Young-diagram inequalities for the SU(4) chain of linked triangles

For each n ∈ ℤ, the sites aₙ, bₙ and cₙ have four states (colours), P swaps two sites, and

H = Σₙ [P(aₙ, bₙ) + P(bₙ, cₙ) + P(aₙ, cₙ) + P(cₙ, aₙ₊₁)].

Bound the ground-state energy per cell, e, in exact rationals.

Bounds and percentage ranges are rounded outwards (lower ends down, upper ends up), but values after ≈ are rounded to the nearest. The gap and percentages come from the printed bounds.

Averaged over n, let x = ⟨P(aₙ, bₙ) + P(bₙ, cₙ)⟩/2, y = ⟨P(aₙ, cₙ)⟩ and z = ⟨P(cₙ, aₙ₊₁)⟩, so that e = 2x + y + z. A block here is two groups of sites, with one coupling inside each and one between them. The sum P(A) of all swaps in a group equals Σ(column − row) over the boxes of its Young diagram, which has at most four rows and is written by row lengths. The swaps across are P(A; B) = P(A ∪ B) − P(A) − P(B), and α⊗β → γ gives the diagrams of A, B and A ∪ B. A block's lowest level, averaged over its images under the lattice's symmetries, is a linear inequality on the means, and a linear program combines these.

Single bonds give x ≥ −1, y ≥ −1 and z ≥ −1, so e ≥ −2 − 1 − 1 = −4. Such blocks of three, four, five or six gain nothing in x, y and z alone.

Bring in the uncoupled p = ⟨P(aₙ, aₙ₊₁) + P(cₙ, cₙ₊₁)⟩/2, which must cancel in the end:
- P(a₁, c₁, b₂, c₂, a₃; a₂) is least for [221]⊗[1] → [2211], at −5 + 2 = −3, tied with [311]⊗[1] → [3111], so x + y + z + 2p ≥ −3.
- 2P(a₁, a₂; c₁) − P(a₁, a₂) is least for [11]⊗[1] → [111], at 2(−3 + 1) − (−1) = −3, tied with [2]⊗[1] → [21], so 2y + 2z − p ≥ −3.
Then e = (9/5)x + (1/5)(x + y + z + 2p) + (2/5)(2y + 2z − p) ≥ −9/5 − 3/5 − 6/5 = −18/5 = −3.6. An optimal point is x = −1, y = −1, z = −3/5, p = −1/5.

Bring in the uncoupled q = ⟨P(bₙ, aₙ₊₁) + P(cₙ, bₙ₊₁)⟩/2, which must cancel in the end:
- 2P(a₁, c₁; b₁) − P(a₁, c₁) is least for [11]⊗[1] → [111], at 2(−3 + 1) − (−1) = −3, tied with [2]⊗[1] → [21], so 4x − y ≥ −3.
- 3P(a₁, b₁, a₂; c₁) − P(a₁, b₁, a₂) is least for [111]⊗[1] → [1111], at 3(−6 + 3) − (−3) = −6, tied with [21]⊗[1] → [211] and [3]⊗[1] → [31], so 2x + 3y + 3z − p − q ≥ −6.
- P(a₁, b₁, b₂, c₂; c₁, a₂) is least for [211]⊗[2] → [2211], at −5 + 2 − 1 = −4, tied with [22]⊗[11] → [2211], [22]⊗[2] → [222] and [31]⊗[11] → [3111], so x + y + p + q ≥ −2.
- 2P(b₁, a₂; c₁) − P(b₁, a₂) is least for [11]⊗[1] → [111], at 2(−3 + 1) − (−1) = −3, tied with [2]⊗[1] → [21], so 2x + 2z − q ≥ −3.
Then e = (8/31)(4x − y) + (9/31)(2x + 3y + 3z − p − q) + (10/31)(x + y + p + q) + (1/31)(2x + 2z − q) + (1/31)(2y + 2z − p) ≥ −24/31 − 54/31 − 20/31 − 3/31 − 3/31 = −104/31 ≈ −3.3548. An optimal point is x = −29/31, y = −23/31, z = −23/31, p = 1/31, q = −11/31.

All two-group blocks of up to six among seven consecutive sites (ordered a₁, b₁, c₁, a₂, …), with 12 unknowns, stay at −104/31. The uncoupled p and q were picked with hindsight, by trying subsets of the means in this program's certificate.

From above, take products of antisymmetrized blocks. A swap is −1 inside one, and between blocks its mean is the chance of equal colours. Periods of 1, 2, 3 and 4 cells were searched.
- Single sites, repeated every cell: give colour 1 to a₁, colour 2 to b₁ and colour 3 to c₁. Then x = 0, y = 0 and z = 0, so e ≤ 0.
- Pairs, repeated every four cells: antisymmetrize a₁b₁ in colours {1, 2}, c₁a₂ in colours {3, 4}, b₂c₂ in colours {1, 2}, a₃b₃ in colours {3, 4}, c₃a₄ in colours {1, 2} and b₄c₄ in colours {3, 4}. Then x = (−4×1 + 4×0)/8 = −1/2, y = 0 and z = (−2×1 + 2×0)/4 = −1/2, so e ≤ −3/2 = −1.5.
- Up to four sites, repeated every two cells: antisymmetrize a₁b₁c₁ in colours {1, 2, 3} and a₂b₂c₂ in colours {1, 2, 4}. Then x = −1, y = −1 and z = 2/9, so e ≤ −25/9 ≈ −2.7778.

Numerically, weighted clusters of 8 sites certify e ≥ −3.252 (2 s for the best cluster tried), and a matrix-product state of bond dimension 32 certifies e ≤ −3.133 (8 s). The gap between the rational bounds −104/31 and −25/9 is 0.577, about 14% of the best upper bound's depth below the infinite-temperature energy of 1. By the numerical bounds, the rational lower bound's own error is 17 to 39% of that gap.

The matrix-product state has x = −0.942, y = −0.853, z = −0.398, p = 0.108 and q = −0.005 (uncertified).